Band minimum with Rashba spin–orbit coupling and a Zeeman term, in a rectangular lattice with plane group pm

A spin-½ particle in the infinite plane has H = p² + 0.5 p₁σy − 0.5 p₂σx + 0.05 σz + V, where p₁ and p₂ are the components of −i∇ along ∇x and across it (on the side of ∇y), and

V = 0.8 C₁ + 0.6 C₂ − 0.6 C₃
C₁ = sin y
C₂ = cos x cos y
C₃ = cos x sin y

The coordinates are the phases bᵢ·r of the cell's reciprocal basis, so ∇² = ∂x² + 2∂y², with energies in units of ħ²b₁²/2m. Reciprocal vectors G = (h, j) have integer entries, and |G|² = h² + 2j². Bound its least energy E₁ over all Bloch vectors. Γ is the point k = 0.

Bounds are rounded outwards (lower ones down, upper ones up), and squared distances are rounded up. Percentages come from the printed numbers.

Term by term V ≥ −(0.8×1 + 0.6×1 + 0.6×1) = −2, and subdividing the cell proves V ≥ v = −1.53. First bound E₀, the least energy of p² + V, whose eigenfunction is positive and so fully symmetric.

function | t = p² | mean square
f₁ = 1 | 0 | 1
f₂ = cos x | 1 | 1/2
f₃ = sin y | 2 | 1/2
f₄ = cos x cos y | 3 | 1/4
f₅ = cos x sin y | 3 | 1/4
f₆ = cos 2y | 8 | 1/2
f₇ = cos x cos 2y | 9 | 1/4
f₈ = cos x sin 2y | 9 | 1/4

C₁f₁ = f₃
C₂f₁ = f₄
C₃f₁ = f₅
Vf₁ = 0.8 f₃ + 0.6 f₄ − 0.6 f₅
C₁f₃ = (1/2) f₁ − (1/2) f₆
C₂f₃ = (1/2) f₈
C₃f₃ = (1/2) f₂ − (1/2) f₇
Vf₃ = 0.4 f₁ − 0.3 f₂ − 0.4 f₆ + 0.3 f₇ + 0.3 f₈

Orthogonal to f₁ and f₃, p² + V ≥ t + v ≥ 1 − 1.53 = −0.53. So E = −0.578 is a lower bound if the Schur complement of p² + V − E on f₁ and f₃ is nonnegative. Each other function lowers that by at most the product of its couplings over t + v − E, which leaves [[a, b], [b, c]], with
a = 0.578 − 0.18/2.048 ≥ 0.4901
c = 1.289 − 0.045/0.048 − 0.08/7.048 − 0.045/8.048 ≥ 0.3345
b = 0.4
As a > 0 and ac ≥ b², E₀ ≥ −0.578. From above, f₁ + u f₃ has energy (0.8 u + u²)/(1 + 0.5 u²), and u = −0.37 gives E₀ ≤ −0.148. More functions give −0.22101 ≤ E₀ ≤ −0.22100.

Without V the least energy is min [p² − √(0.25 p² + 0.0025)] = −0.0725, so E₁ ≥ −1.6025. Multiplying the minimizing spinor plane wave by that eigenfunction gives E₁ ≤ E₀ − 0.0725 ≤ −0.2935. Completing squares, H = (p₁ + 0.25σy)² + (p₂ − 0.25σx)² − 0.125 + 0.05σz + V. A gauge field, even a matrix one, can't bring the kinetic energy below that of the spinor's modulus, so this diamagnetic inequality gives E₁ ≥ E₀ − 0.125 − 0.05 ≥ −0.3961. Or give a share s of p² to the spin terms and the rest to V, and add the two parts' least energies. These rows include the best of s = 0.1, 0.2, …, 0.9:

s | spin part ≥ | lattice part ≥ | E₁ ≥
0.2 | −0.3145 | −0.2755 | −0.5900
0.4 | −0.1603 | −0.3619 | −0.5222
0.6 | −0.1102 | −0.5079 | −0.6181

V's symmetries, with the spin turned to match and time reversed for each reflection, leave 1/2 of the zone, a quadrilateral with corners X = (1/2, 0), X′ = (−1/2, 0), S = (1/2, 1/2) and S′ = (−1/2, 1/2). Keep 130 spinor waves, and use H ≥ p² − 0.5 |p| − 1.58 on the rest, with |p| ≥ |G| − max |k|, in a Schur complement at energy 0.8, to get a lower matrix. Cut the domain into cells, and let μ be the lower matrix's least eigenvalue at k, which is at most the lowest band there. For any point c, μ − |k − c|² is concave in k, so its least value at the corners bounds the whole cell. With rounded entries, eight triangles give E₁ ≥ −0.3801:

corners | μ there | c | squared distance to c | least difference
(0, 0), X′, (0, 1/4) | −0.2993, −0.2729, −0.2959 | (−0.22, 0.12) | 0.0772, 0.1072, 0.0822 | −0.3801
(0, 1/4), X′, (−1/2, 1/4) | −0.2959, −0.2729, −0.2394 | (−0.23, 0.13) | 0.0817, 0.1067, 0.1017 | −0.3796
(0, 1/4), (−1/2, 1/4), S′ | −0.2959, −0.2394, −0.1692 | (−0.19, 0.3) | 0.0411, 0.1011, 0.1761 | −0.3453
(0, 1/4), (0, 1/2), S′ | −0.2959, −0.2133, −0.1692 | (−0.17, 0.33) | 0.0417, 0.0867, 0.1667 | −0.3376
(0, 1/4), S, (0, 1/2) | −0.2959, −0.1692, −0.2133 | (0.17, 0.33) | 0.0417, 0.1667, 0.0867 | −0.3376
X, (0, 0), (0, 1/4) | −0.2729, −0.2993, −0.2959 | (0.22, 0.12) | 0.1072, 0.0772, 0.0822 | −0.3801
X, (1/2, 1/4), (0, 1/4) | −0.2729, −0.2394, −0.2959 | (0.23, 0.13) | 0.1067, 0.1017, 0.0817 | −0.3796
(1/2, 1/4), S, (0, 1/4) | −0.2394, −0.1692, −0.2959 | (0.19, 0.3) | 0.1011, 0.1761, 0.0411 | −0.3453

Ritz's value at about (−0.224, 0), found by the bisection below, gives E₁ ≤ −0.315755. The slack is the distance to the best upper bound, as a share of E₀ − E₁ ≈ 0.0948. Now bisect the worst cell repeatedly, each half keeping its parent's bound if that is better. Here the corner values and distances aren't rounded.

method | E₁ ≥ | slack | time
diamagnetic | −0.3961 | 85% | –
sharing, s = 0.4 | −0.5222 | 218% | –
two triangles | −0.6015 | 301% | 26 ms
eight triangles | −0.3789 | 67% | 0.1 s
30 triangles | −0.3267 | 12% | 0.6 s
120 triangles | −0.315756 | 0.0011% | 2.5 s

So −0.315756 ≤ E₁ ≤ −0.315755. At Γ the band is at least −0.2993, so the minimum isn't there. The spin terms gain between 1.30 and 1.31 times what they do without V. At other couplings:

spin–orbit terms times | E₀ − E₁ | without V | a near-best k
0.5 | [0.0563, 0.0565] | 0.0500 | (0, 0)
1 | [0.0947, 0.0948] | 0.0725 | (−0.22, 0)
1.5 | [0.1933, 0.1936] | 0.1451 | (−0.38, 0)